# Onsager's bound, improved by the squares of the random-phase approximation: 5 electrons in 4 orbitals of Ti(CO)H

Ti(CO)H, bent to 120°. Bond lengths in Å: C–O 1.15. We keep 5 electrons in 4 localized ROHF/def2-SVP orbitals of the doublet, and freeze the other 32. Filled in the mean field: 1 = sp(C), 2 = σ(C–O). Half filled: 3 = d(Ti). Empty: 4 = σ*(C–O).

H = Σ h_pq E_pq + ½ Σ (pq|rs) (E_pq E_rs − δ_qr E_ps), where E_pq = a†_p↑ a_q↑ + a†_p↓ a_q↓. It is defined by these rounded integrals, in units of 10 millihartree, with h_pq = h_qp and (pq|rs) = (qp|rs) = (rs|pq). Any others are zero.
h11 = −248, h22 = −338, h33 = −146, h44 = −159, h12 = −5, h24 = −5
(11|11) = 65, (11|22) = 42, (11|33) = 34, (11|44) = 47, (22|22) = 95, (22|33) = 21, (22|44) = 78, (33|33) = 61, (33|44) = 23, (44|44) = 71
(12|12) = 1, (13|13) = 1, (14|14) = 4, (24|24) = 16
(11|14) = −6, (11|24) = 7, (22|12) = −4, (22|14) = 6, (22|24) = −11, (33|14) = −3, (33|24) = 2, (44|12) = −2, (44|14) = 3, (44|24) = −6
(12|24) = 3, (14|24) = −2

Proved bounds are rounded outwards, the gaps between them come from the printed numbers, and a number after “at most” is rounded up. Means, estimates and other approximate numbers below are rounded one at a time, so a list of them can miss its exact total in the last digit, and one that shows as zero may just be small. The bounds and gains that are used to compare choices come from unrounded coefficients, so a proof with rounded ones can differ from them. Choices that are combined are tuned again together, so their gains do not simply add.

The aim is to bound the lowest energy E of 5 electrons from below, by writing H as nonnegative operators plus a one-electron operator. Write E12 for E_pq with p = 1 and q = 2, n1 = E11, T12 = E12 + E21 and |A|² = A†A.

## The repulsion as a sum of squares

Measure the densities from their mean-field values: δn1 = n1 − 2, δn2 = n2 − 2, δn3 = n3 − 1 and δn4 = n4. Let X_pq be δn_p for p = q and T_pq for p < q, and W = ½ Σ (pq|rs) X_pq X_rs, summed over p ≤ q and r ≤ s. Then H − W = Σ h_pq E_pq + J − S. Here J is the mean field's Hartree potential less its Hartree energy, and S = ½ Σ (pr|rq) E_pq is the self-interaction:
J = −628.5 + 248 n1 + 295 n2 + 171 n3 + 273 n4 − 8 T12 − 3 T14 − 6 T24
S = 35.5 n1 + 56 n2 + 31 n3 + 45.5 n4 − 3 T12 − 8.5 T24

Completing the square in each X in turn (a Cholesky factorization) writes W as a sum of squares of Hermitian operators, whose weights are all positive: δn1 33, δn2 34, δn3 22, δn4 1.8, T12 0.29, T13 0.50, T14 0.77, T24 1.7. Dropping W, as Onsager did, leaves
H ≥ −628.5 − 35.5 n1 − 99 n2 − 6 n3 + 68.5 n4 − 10 T12 − 3 T14 − 2.5 T24
A one-electron operator is least when the lowest eigenvectors of its matrix are filled with two electrons each. Its eigenvalues, rounded down, are −100.59, −34.03, −6 and 68.61, so E ≥ −628.5 − 2·100.59 − 2·34.03 − 6 = −903.74. Here and below, weights and slacks are shown rounded, but the weights' signs and the bounds on the eigenvalues were checked in exact arithmetic.

## A trial state

H is small enough to diagonalize numerically, so we use the ground state and its energy to choose a short trial state, allowing up to seven configurations and 26 determinants in all. For an upper bound, mix these configurations, where |22↑0⟩ means a†_1↑ a†_1↓ a†_2↑ a†_2↓ a†_3↑ acting on the vacuum, and so on:
φ1 = |22↑0⟩
φ2 = |20↑2⟩
φ3 = |02↑2⟩
The determinant |22↑0⟩ has the energy −2·248 − 2·338 − 146 + 65 + 95 + 4·42 + 2·34 + 2·21 − 2·1 − 1 = −883. By the Slater–Condon rules, the lower triangle of ⟨φi|H + 883|φj⟩ is
φ1: 0
φ2: 16, 352
φ3: 4, 1, 277
Take ψ = 100 φ1 − 5 φ2 − φ3. Then ⟨ψ|H + 883|ψ⟩ = −7713 and ⟨ψ|ψ⟩ = 10026, so E ≤ −883 − 7713/10026 ≤ −883.76.

## Where the slack is

Dropping W treats every X as if it could stay at zero. But in |22↑0⟩ a transition density T_ia, from an orbital i to an emptier orbital a, has ⟨T_ia²⟩ = n_i − n_a, so the loss should be near ½ Σ (n_i − n_a)(ia|ia) = 0.5·1 + 4 + 16 = 20.5. The bounds are in fact about 19.98 apart, of which ⟨W⟩ in ψ is 18.87, and 1.10 is the one-electron operator's mean in ψ above its minimum. Rounding accounts for the remaining 0.01.

## Squares that nearly vanish on the ground state

The de-excitation E_ia gives zero on the mean-field state, so a square built around it wastes little. With a little T_ia added, w E_ia + c T_ia = (w + c) E_ia + c E_ai has the form of an annihilation operator of the random-phase approximation. For any C = Σ c_pq X_pq and w > 0,
|w E_ia + C|²/w = w E_ai E_ia + ½ (T_ia C + C T_ia) + C²/w + ½ [E_ai − E_ia, C].
The two middle terms come out of W. The commutator is a one-electron operator, by [E_pq, E_rs] = δ_qr E_ps − δ_ps E_rq. The first term has to be paid for by the gap between the two orbitals' levels, which are the coefficients of n_i and n_a in the bound on H above. The operator E_ai E_ia is at most 2, and vanishes if a is empty or i is full, so for any split w = u + v with u, v ≥ 0,
2u (2 − n_i) + 2v n_a − w E_ai E_ia ≥ 0.
Subtracting this from H raises level i by 2u and lowers level a by 2v. For an estimate take C = c T_ia alone. It uses up the term ½ K T_ia² of W, where K = (ia|ia), when c + c²/w = K/2, and its commutator c (n_a − n_i) then gains c for each electron that i has more than a. The levels meet when 2w + 2c reaches their gap Δ, which gives c = KΔ/(2K + 2Δ).

| excitation i → a | K | Δ | c | w | estimated gain |
| --- | --- | --- | --- | --- | --- |
| 1 → 3 | 1 | 29.5 | 0.5 | 14.3 | 0.5 |
| 1 → 4 | 4 | 104 | 1.93 | 50.1 | 3.9 |
| 2 → 4 | 16 | 167.5 | 7.302 | 76.4 | 14.6 |

Excitations that share an orbital have to share its distance from the Fermi level, so begin with the best set that share none, leaving out any that gains under a tenth as much as the largest. That is 2 → 4 alone, for an estimated gain of 14.6. Once T_ia² is used up, W can stay positive only if its other terms with T_ia go too. So each further X_pq enters C with about (ia|pq)/(1 + 2c/w), less whatever any other squares already take of that coupling. Since all the levels have to fit around one Fermi level, we take w and its split into u and v from a numerical optimization of every coefficient, and then tune them to suit this rule for C.

For 2 → 4 take u = 40 and v = 19:
160 − 80 n2 + 38 n4 − 59 E42E24 ≥ 0
|59 E24 + C24|²/59 ≥ 0, with C24 = 7.13 T24 + 5.6 δn1 − 8.9 δn2 + 1.6 δn3 − 4.8 δn4 + 2.4 T12 − 1.6 T14
½ [E42 − E24, C24] = −7.13 n2 + 7.13 n4 + 0.8 T12 + 1.2 T14 − 2.05 T24

Subtract all these nonnegative operators from H. An exact Cholesky factorization confirms that what remains of W is still a sum of squares. Its terms in the T_ia² are roughly
0.50 T13² + 2.0 T14² + 0.0084 T24²
Dropping it leaves
H ≥ −788.5 − 35.5 n1 − 11.87 n2 − 6 n3 + 23.37 n4 − 10.8 T12 − 4.2 T14 − 0.45 T24
Its eigenvalues, rounded down, are −39.96, −7.72, −6 and 23.67, so E ≥ −788.5 − 2·39.96 − 2·7.72 − 6 = −889.86.

The lower bound is at most 6.10 below the upper bound. Evaluating each nonnegative part in ψ shows where that slack lies.

| part | slack |
| --- | --- |
| the bound on E42E24 | 0.30 |
| the square for 2 → 4 | 0.58 |
| what remains of W | 4.40 |
| the one-electron part | 0.81 |
| rounding of the total and of the rows above | 0.01 |

## What to add next

- A square for another excitation takes its exchange integral out of W, but competes for the same gaps.
- The bound on E_ai E_ia is loose when both electrons have moved from i to a. Squares of pair operators can put that slack to use. A plain square leaves a loss of K − 2c = K²/(K + Δ), which is roughly twice the pair's true correlation energy, so they should win back about half of that.
- Any sum q of the δn is an integer, so q(q + 1) ≥ 0 and q(q − 1) ≥ 0. Subtracting a multiple of the first spends some of W to lower those orbitals' levels, and of the second to raise them, which can leave more room for u and v.
- A leftover term in T_ia lets the one-electron part mix i and a without paying any repulsion. Centring the squares on another density adds that density's potential, which can cancel the term.

With every coefficient optimized numerically, the inequalities used so far would give about −889.80. The table has a selection of candidates. The last column is how much each candidate would add to that, optimized in the same way (computed, not proved).

| candidate | evidence | gain |
| --- | --- | --- |
| a square for 1 → 3 | what remains of W's T13² term is 0.5 in ψ, and level 3 is now 29.5 above level 1 | 0.35 |
| a square for 1 → 4 | what remains of W's T14² term is 3.8 in ψ, and level 4 is now 58.9 above level 1 | 4.15 |
| pair squares for 2 → 4 | ½ K²/(K + Δ) ≈ 0.70 | 0.73 |
| a downward shift of levels 2 and 4 | now at −11.9 and 23.4 | 0.00 |
| an upward shift of levels 2 and 4 | now at −11.9 and 23.4 | 0.00 |
| a downward shift of level 3 | now at −6.0 | 0.00 |
| an upward shift of level 3 | now at −6.0 | 0.22 |
| new centres | T14 has the coefficient −4.2, and level 4 is now 58.9 above level 1 | 0.16 |

Go through the best candidates in order of gain, keeping each that still adds enough to those already kept, up to three now and two more in a second and last round. What counts as enough is set afresh in each round, from its best gain and the distance to the upper bound. Take a square for 1 → 4, for a bound of about −885.65.

After that the others would add: a square for 1 → 3, 0.36; pair squares for 2 → 4, 0.74; a downward shift of levels 2 and 4, 0.00; an upward shift of levels 2 and 4, 0.00; a downward shift of level 3, 0.00; an upward shift of level 3, 0.21; new centres, 0.04.

Take pair squares for 2 → 4 and a square for 1 → 3 as well, for a bound of about −884.53.

## The improved proof

Start again from Onsager's form of H, with new weights and with operators D in place of the C. The weights are found as before, and the D follow the same rule as the C. With that rule and the rounding, the proof can fall short of the optimized bound.

With the pair operator P_p = a_p↓ a_p↑, the bound on E_ai E_ia still holds after subtracting 2u |P_i†|² + 2v |P_a|². Put in their place 2u |P_i† + t P_a†|² + 2v |P_a + t P_i|², which nearly vanish if −t is near the amplitude for moving the pair from i to a. Since 2 (P_a†P_i + P_i†P_a) = T_ia² − 2 E_ai E_ia + n_a − n_i, 2|P_i|² ≤ n_i and 2|P_a†|² ≤ 2 − n_a, that gives
2u (2 − n_i) + 2v n_a + ½ s (T_ia² + n_a − n_i) + u t² (2 − n_a) + v t² n_i − w E_ai E_ia ≥ 0,
where s = 2 (u + v) t and w = u + v + s. We round u t² and v t² up.

For 2 → 4 take u = 37, v = 16 and s = 6.9, so that t ≈ 0.07:
148.32 − 77.38 n2 + 35.29 n4 + 3.45 T24² − 59.9 E42E24 ≥ 0
|59.9 E24 + D24|²/59.9 ≥ 0, with D24 = 4.23 T24 + 5.9 δn1 − 9.5 δn2 + 1.7 δn3 − 5.2 δn4 + 2.6 T12 − 1.31 T14
½ [E42 − E24, D24] = −4.23 n2 + 4.23 n4 + 0.655 T12 + 1.3 T14 − 2.15 T24

For 1 → 4 take u = 4.7 and v = 15:
18.8 − 9.4 n1 + 30 n4 − 19.7 E41E14 ≥ 0
|19.7 E14 + D14|²/19.7 ≥ 0, with D14 = 1.8 T14 − 4.9 δn1 + 4.7 δn2 − 2.5 δn3 + 2.3 δn4 + 0.1 T12 − 0.43 T24
½ [E41 − E14, D14] = −1.8 n1 + 1.8 n4 + 0.215 T12 − 3.6 T14 + 0.05 T24

For 1 → 3 take u = 2.9 and v = 0:
11.6 − 5.8 n1 − 2.9 E31E13 ≥ 0
|2.9 E13 + D13|²/2.9 ≥ 0, with D13 = 0.43 T13
½ [E31 − E13, D13] = −0.43 n1 + 0.43 n3

Subtract all these nonnegative operators from H. An exact Cholesky factorization confirms that what remains of W is still a sum of squares. Its terms in the T_ia² are roughly
0.0062 T13² + 0.0069 T14² + 0.012 T24²
Dropping it leaves
H ≥ −807.22 − 18.07 n1 − 17.39 n2 − 6.43 n3 − 2.82 n4 − 10.87 T12 − 0.7 T14 − 0.4 T24
Its eigenvalues, rounded down, are −28.63, −6.87, −6.43 and −2.79, so E ≥ −807.22 − 2·28.63 − 2·6.87 − 6.43 = −884.65.

The lower bound is at most 0.89 below the upper bound. Evaluating each nonnegative part in ψ shows where that slack lies.

| part | slack |
| --- | --- |
| the bound on E42E24 | 0.04 |
| the square for 2 → 4 | 0.10 |
| the bound on E41E14 | 0.15 |
| the square for 1 → 4 | 0.28 |
| the bound on E31E13 | 0.00 |
| the square for 1 → 3 | 0.06 |
| what remains of W | 0.09 |
| the one-electron part | 0.16 |
| rounding of the total and of the rows above | 0.01 |

## Result

So −884.65 ≤ E ≤ −883.76 is proved for this Hamiltonian. The window is 0.89 wide (about 8.9 millihartree), against the 0.76 by which the upper bound lies below the mean-field determinant. Diagonalizing in floating point gives E ≈ −883.83, which isn't part of the proof.